Making a bootstrap see the offset charge of a Cooper-pair box with Josephson energy −6 cos φ − 3 cos 3φ

An island has H = 4(n − g)² + V in units of e²/2C, with V = −6 cos φ − 3 cos 3φ and offset charge g = 0.4. The phase has period 2π, and n = −i d/dφ counts Cooper pairs, with no cut-off. Bound the ground energy E₀.

Bounds, including those on ε and the shift, are rounded outwards (lower ones down, upper ones up). Gaps and percentages come from the printed numbers.

The charging energy is 4n² − 3.2n + 0.64. With u = exp(iφ), n − g has the same commutators as n, so squares alone can't prove more than the ground energy at g = 0. But charges are integers, which makes P = n(n − 1) nonnegative.

The bound that ignores the offset is min ε, where ε is the local energy of any exp F at g = 0. Take
  F = cos φ + 0.05 cos 3φ
  ∂F = −sin φ − 0.15 sin 3φ
  ε = −2.045 − 2 cos φ + 1.4 cos 2φ − 1.2 cos 3φ + 0.6 cos 4φ + 0.045 cos 6φ
A sum of squares proves ε ≥ −3.43, so E₀ ≥ −3.43. On the charge states −1, 0, 1, 2,
  H = [7.84, −3, 0, −1.5; −3, 0.64, −3, 0; 0, −3, 1.44, −3; −1.5, 0, −3, 10.24],
and the vector (0.31, 1, 0.86, 0.23) gives E₀ ≤ −2.87.

Level L imposes ⟨O†O⟩ ≥ 0 on products of up to L of V's exponentials, or up to L − 1 and one charge, and ⟨O†PO⟩ ≥ 0 on products of up to L − 1. The duals are checked exactly. The gap is the distance to the best upper bound, relative to the shift E₀(g) − E₀(0) ≈ 0.0362.

L | free moments | lower bound without P | with P | gap | seconds
1 | 9 | −3.633 | −3.633 | 14 | 0.02
2 | 26 | −3.1591 | −3.1263 | 0.24 | 0.04
3 | 44 | −3.15407 | −3.11789 | 0.0034 | 0.2
4 | 62 | −3.15400146 | −3.11776670 | 9.9×10⁻⁶ | 0.5

A trial state with |n| ≤ 30 gives E₀ ≤ −3.11776634. At g = 0, the last bound without P and a similar trial state put E₀(0) in [−3.15400146, −3.15400086], so the shift lies in [0.03623416, 0.03623512]. At level 2 the heaviest term with P is about 1.4 O†PO, with O ≈ 1 − 0.3u − 0.3u⁻¹, rounded to tenths and without any smaller terms.

kept at level 3 (selected cases) | lower bound | part of the full gain
no P | −3.15407 | 0%
only ⟨P⟩ ≥ 0 | −3.15407 | 0%
⟨O†PO⟩ with up to one exponential | −3.12404 | 83.0%
everything | −3.11789 | 100%

The last optimum without P has ⟨n⟩ = g and ⟨n(n − 1)⟩ = 0.20, so ⟨P⟩ ≥ 0 by itself doesn't exclude it.

As the offset varies:

g | E₀, from level 3 and a trial state
0.1 | [−3.15060, −3.15024]
0.2 | [−3.14079, −3.14033]
0.3 | [−3.12835, −3.12792]
0.5 | [−3.113895, −3.113853]